Barta's bound for the XXZ model on a 14-site fragment of the square lattice

For 14 spins 1/2, H = Σ (SᵢˣSⱼˣ + SᵢʸSⱼʸ + 0.5 SᵢᶻSⱼᶻ) over 20 bonds: 1–2, 1–5, 2–3, 2–6, 3–4, 3–7, 4–8, 5–6, 5–9, 6–7, 6–10, 7–8, 7–11, 8–12, 9–10, 10–11, 10–13, 11–12, 11–14, 13–14. Bound the lowest energy E with total Sᶻ = 0, and the step from E to the lowest energy with Sᶻ = 1.

Bounds are rounded outwards (lower ones down, upper ones up) unless marked “about”, and the stars' minima are rounded down. Errors and the step's range come from the printed bounds.

Rotating the sublattice {1,3,6,8,9,11,13} by π about z (Marshall) makes every exchange element −1/2, so E ≥ min Hψ/ψ for any ψ > 0 on the 3432 configurations with 7 spins down. If a counts antiparallel bonds, ψ = 1 has Hψ/ψ = 2.5 − 0.75a. As a is at most 20 and averages 20×2×7×7/(14×13) = 140/13, −12.5 ≤ E ≤ −5.576.

Take ψ = tᵃ with t = 1.19. Exchanging an antiparallel bond's spins adds −½t^(the change in a) to the diagonal energy. The worst configuration at each a:
a | configurations | down spins of the worst | Hψ/ψ
20 | 2 | {1,3,6,8,9,11,13} | −2.5 − ½(t⁻² + 6t⁻³ + 5t⁻⁴ + 4t⁻⁵ + 4t⁻⁶) ≥ −7.423
18 | 2 | {2,4,5,7,10,12,13} | −2 − ½(t² + 3t⁻² + 6t⁻³ + 3t⁻⁴ + 4t⁻⁵ + t⁻⁶) ≥ −7.310
17 | 12 | {2,3,6,8,9,11,13} | −1.75 − ½(t³ + 3t⁻¹ + t⁻² + 3t⁻³ + 6t⁻⁴ + t⁻⁵ + 2t⁻⁶) ≥ −7.154
16 | 48 | {2,3,5,8,10,11,13} | −1.5 − ½(3 + 4t⁻¹ + 3t⁻² + 6t⁻³) ≥ −7.521
15 | 84 | {1,3,5,8,10,11,13} | −1.25 − ½(t² + 2t + 2 + t⁻¹ + 4t⁻² + 5t⁻³) ≥ −7.465
14 | 154 | {1,3,7,8,9,11,13} | −1 − ½(t⁶ + 1 + 6t⁻¹ + 6t⁻²) ≥ −7.560
13 | 380 | {1,3,5,7,8,11,13} | −0.75 − ½(t⁴ + 3t + 3 + 3t⁻¹ + 3t⁻²) ≥ −7.358
12 | 508 | {1,3,7,8,9,10,13} | −0.5 − ½(5t² + 2t + 1 + 4t⁻¹) ≥ −7.411
11 | 620 | {1,4,6,7,8,10,13} | −0.25 − ½(t³ + 4t² + 4t + 2t⁻¹) ≥ −7.146
10 | 742 | {1,2,6,8,10,12,13} | −½(t⁴ + 5t² + 4t) ≥ −6.923
9 | 432 | {2,3,6,7,8,10,13} | 0.25 − ½(t⁵ + t⁴ + t³ + 3t² + 2t + t⁻¹) ≥ −6.523
8 | 264 | {2,3,6,7,10,11,13} | 0.5 − ½(2t⁵ + t⁴ + 2t³ + t² + 2) ≥ −6.283
7 | 136 | {5,6,7,9,10,11,12} | 0.75 − ½(t⁵ + 2t⁴ + 2t³ + 2t) ≥ −5.324
6 | 30 | {1,2,3,5,6,7,8} | 1 − ½(2t⁶ + t³ + 2t + t⁻¹) ≥ −4.293
5 | 16 | {1…7} | 1.25 − ½(t⁶ + t⁴ + t³ + 2t) ≥ −3.206
4 | 2 | {1,2,5,6,9,10,13} | 1.5 − ½(2t⁶ + t⁴ + t²) ≥ −3.051
So E ≥ −7.560. Raising t worsens the row a = 14, and lowering it a = 16. Numerically, those values of a hold 12% and 11% of the true state's weight.

For comparison, a star of d bonds with Sᶻ = m has its lowest level at −Δ/4 − ½√((d+1)²/4 + (Δ² − 1)m²) if |m| ≤ (d − 1)/2, where Δ = 0.5 is the zz coupling. Its polarized states, at Δd/4, lie higher. H is the sum of the stars of 2, 3 and 4 bonds around {1,3,6,8,9,11,13}, with the minima −0.125 − ½√(1.5² − 0.75×0.5²), −0.125 − 4/4 and −0.125 − ½√(2.5² − 0.75×0.5²), so E ≥ −3×0.844 − 2×1.125 − 2×1.357 = −7.496.

The eigenvector certifies −6.66608 ≤ E ≤ −6.66607. Barta's and Rayleigh's bounds, each optimized, with parameters counted after symmetry and errors relative to that upper end:
  tᵃ (1 parameter): −7.554 (13%) and −6.439 (3.4%)
  a factor per bond (12 parameters): −7.255 (8.8%) and −6.537 (1.9%)
  + pairs at distance 2 (26 parameters, 0.1 s): −7.029 (5.4%) and −6.628 (0.57%)
  + all pairs (42 parameters, 0.3 s): −6.889 (3.3%) and −6.648 (0.27%)
Rayleigh's best t is about 1.272, and at its unrounded value Barta's bound is about −8.1.

With 6 spins down, such functions give [−6.694, −6.421]. So by them alone the step lies between −6.694 + 6.648 = −0.046 and −6.421 + 6.889 = 0.468, which doesn't even show its sign. That sector's eigenvector certifies [−6.43655, −6.43654], and the two eigenvectors narrow the difference to [0.22952, 0.22954].